Choosing moments to bound the energy of 1-phenylhexatriene in the Hubbard model

The molecule is C₁₂H₁₂, with the SMILES C=CC=CC=Cc1ccccc1. Its 12 carbons, numbered in that order, have one π orbital each, and the 12 bonds are 1–2–…–12 and 7–12. The Hamiltonian is H = −t Σ hᵢⱼ + U Σ nᵢ↑nᵢ↓, where hᵢⱼ = Σσ (c†ᵢσ cⱼσ + h.c.) hops along a bond. Here t = 1 and U = 2, so energies are in units of t.

E₀ is the lowest energy of this finite lattice model with 12 π electrons. Which of 10 families of constraints raise a lower bound on it most cheaply?

Bounds are rounded outwards (lower ones down, upper ones up). Unless stated otherwise, gaps and percentages come from the printed numbers.

The Hückel levels are ±2.158, ±1.792, ±1.414, ±1 (twice) and ±0.366, so 12 free electrons close a shell below a gap of 0.732, at a total of −15.46. With the interaction, the best determinant found, which breaks spin symmetry with |n↑ − n↓| up to 0.52, gives E₀ ≤ −9.503, and a Lanczos vector of spin 0 over 853,776 determinants gives E₀ ≤ −10.366. Their difference, 0.863, serves as the correlation energy.

A ground state makes the matrix ⟨A†B⟩ positive semidefinite for A, B in any list of operators, and has ⟨A†(Σnᵢ − 12)⟩ = 0, so the least ⟨H⟩ under these conditions is a lower bound. The first list has 1, cᵢσ, nᵢ, nᵢ↑nᵢ↓, cᵢ↑cᵢ↓, the spins Sᵢ and their adjoints. Averaging over spin rotations, particle–hole conjugation and the symmetry (8↔12, 9↔11) leaves 228 unknown moments, and the bound is −15.460, which up to rounding is no better than dropping the interaction. No state has the optimal moments found. They make atom 2 empty, single and double with probabilities p₀ = 0.000, p₁ = 1.000 and p₂ = 0.000, for which Cauchy–Schwarz limits √(⟨h₁₂⟩² + ⟨h₂₃⟩²) to √(8p₁)(√p₀ + √p₂) = 0.00, yet they have √(1.728² + 0.985²) = 1.99.

At atom 7 the equations of motion are
  [c₇↑, H] = −c₆↑ − c₈↑ − c₁₂↑ + 2n₇↓c₇↑,
  [n₇↓c₇↑, H] = 2n₇↓c₇↑ − (n₇↓c₆↑ − S⁻₇c₆↓ + c†₆↓c₇↑c₇↓) − (n₇↓c₈↑ − S⁻₇c₈↓ + c†₈↓c₇↑c₇↓) − (n₇↓c₁₂↑ − S⁻₇c₁₂↓ + c†₁₂↓c₇↑c₇↓).
They suggest some of these 10 candidates, each taken together with adjoints, spin-rotated images and i ↔ j:
- Hubbard operators: nᵢ↓cᵢ↑ on the 12 atoms
- hops: Σσ c†ᵢσ cⱼσ on the 12 bonds
- triplet pairs: cᵢ↑cⱼ↑ on the 12 bonds
- spin-dressed electrons: Sᶻᵢcⱼ↑ + S⁻ᵢcⱼ↓ on the 12 bonds
- charge-dressed electrons: nᵢcⱼ↑ on the 12 bonds
- exchange operators: Sᵢ·Sⱼ on the 12 bonds
- spin-dressed Hubbard operators: Sᶻᵢ(nⱼ↓ − ½)cⱼ↑ + S⁻ᵢ(nⱼ↑ − ½)cⱼ↓ on the 12 bonds
- distant spin dressings: Sᶻᵢcₖ↑ + S⁻ᵢcₖ↓ on the 13 pairs i, k two bonds apart
- distant charge dressings: nᵢcₖ↑ on the 13 pairs i, k two bonds apart
- two-site density matrices: ρ ⪰ 0 on the 12 bonds

Each round tries every candidate left. The table gives the share of the remaining gap that it closes, and in brackets the moments that it adds. Of those that close at least 2% and a third of the round's largest share, the best per added moment is kept. A row ends when its family is kept. We stop after six rounds. Figures for sets whose bounds aren't printed use unrounded values.

candidate | round 1 | round 2 | round 3 | round 4 | round 5 | round 6
Hubbard operators | 90% (68) | 86% (59)
hops | 43% (162) | 28% (162) | 0% (162) | 0% (162) | 0.3% (144) | <0.1% (144)
triplet pairs | 0% (42) | 0% (42) | 0% (42) | 0% (42) | 0% (42) | 0% (42)
spin-dressed electrons | 0% (160) | 45% (151) | 55% (229)
charge-dressed electrons | 58% (160) | 38% (151) | 22% (229) | 8% (355) | 10% (469) | 8% (595)
exchange operators | 0% (120) | 0% (120) | 0% (120) | 0% (120) | 0% (120) | 0% (92)
spin-dressed Hubbard operators | 0% (178) | 15% (169) | 24% (229) | 30% (347) | 41% (479)
distant spin dressings | 0% (167) | 15% (167) | 31% (247) | 39% (397)
distant charge dressings | 0% (167) | 7% (167) | 9% (247) | 9% (397) | 6% (589) | 11% (703)
two-site density matrices | 33% (9)

round | added | moments | largest block | seconds for the kept set | E₀ ≥ | gap/correlation energy
1 | two-site density matrices | 237 | 11 | 0.2 | −13.796 | 397%
2 | Hubbard operators | 296 | 20 | 0.3 | −10.862 | 57%
3 | spin-dressed electrons | 525 | 38 | 0.6 | −10.589 | 26%
4 | distant spin dressings | 922 | 56 | 1.3 | −10.501 | 16%
5 | spin-dressed Hubbard operators | 1401 | 74 | 3.3 | −10.446 | 9.3%
6 | distant charge dressings | 2104 | 92 | 8.8 | −10.437 | 8.2%

The spin-dressed electrons work together with the two-site density matrices: they raise the bound by under 0.001 in round 1, but by 1.536 in round 2. Once the Hubbard operators are in, the gain from spin-dressed electrons falls from 1.536 to 0.273. Leaving one family out of the final set multiplies its gap by 1.01 (two-site density matrices), 17 (Hubbard operators), 2.0 (spin-dressed electrons), 1.92 (distant spin dressings), 1.81 (spin-dressed Hubbard operators) and 1.13 (distant charge dressings).

Here are some uncertified moments of the optima found, beside the symmetry-averaged trial state's. Some spin correlations are left out.

moment | round 1 | round 2 | round 6 | trial state
⟨n₁↑n₁↓⟩ | 0.080 | 0.107 | 0.135 | 0.140
⟨n₂↑n₂↓⟩ | 0.080 | 0.157 | 0.167 | 0.168
⟨n₃↑n₃↓⟩ | 0.062 | 0.135 | 0.166 | 0.169
⟨n₄↑n₄↓⟩ | 0.060 | 0.142 | 0.168 | 0.171
⟨n₅↑n₅↓⟩ | 0.060 | 0.146 | 0.168 | 0.173
⟨h₁₂⟩ | 1.465 | 1.493 | 1.557 | 1.589
⟨h₂₃⟩ | 1.298 | 1.045 | 0.943 | 0.906
⟨h₃₄⟩ | 1.293 | 1.273 | 1.407 | 1.440
⟨h₄₅⟩ | 1.298 | 1.106 | 0.992 | 0.952
⟨h₅₆⟩ | 1.297 | 1.302 | 1.423 | 1.467
⟨S₁·S₂⟩ | – | – | −0.412 | −0.423
⟨S₂·S₃⟩ | – | – | −0.154 | −0.133
⟨S₃·S₄⟩ | – | – | −0.334 | −0.336
⟨S₄·S₅⟩ | – | – | −0.169 | −0.143

The mean occupations per one-electron orbital, each rounded on its own, are:

level | round 1 | round 2 | round 6 | trial state
−2.158 | 1.996 | 1.974 | 1.962 | 1.962
−1.792 | 1.999 | 1.963 | 1.951 | 1.949
−1.414 | 1.989 | 1.943 | 1.946 | 1.940
−1.000 | 1.985 | 1.894 | 1.924 | 1.928
−0.366 | 1.964 | 1.590 | 1.782 | 1.845
0.366 | 0.037 | 0.410 | 0.218 | 0.155
1.000 | 0.015 | 0.106 | 0.076 | 0.072
1.414 | 0.011 | 0.057 | 0.054 | 0.060
1.792 | 0.001 | 0.037 | 0.049 | 0.051
2.158 | 0.004 | 0.026 | 0.038 | 0.038

With the multipliers checked in interval arithmetic, the families kept give −10.437 ≤ E₀ ≤ −10.366. For other values of U, here is the bracket with the first list and Hubbard operators, and the share of it that one more family closes.

U | 1 | 4 | 8 | 16
E₀ ≤ | −12.684 | −7.063 | −3.992 | −2.074
E₀ ≥ | −12.845 | −8.111 | −5.165 | −2.867
hops | 0% | 0% | 0% | 0%
triplet pairs | 0% | 0% | 0% | 0%
spin-dressed electrons | 52% | 53% | 54% | 57%
charge-dressed electrons | 23% | 21% | 20% | 16%
exchange operators | 0% | 0% | 0% | 0%
spin-dressed Hubbard operators | 21% | 32% | 52% | 60%
distant spin dressings | 36% | 25% | 18% | 10%
distant charge dressings | 14% | 4% | 1% | 0.1%
two-site density matrices | 0% | 0% | 0% | 0%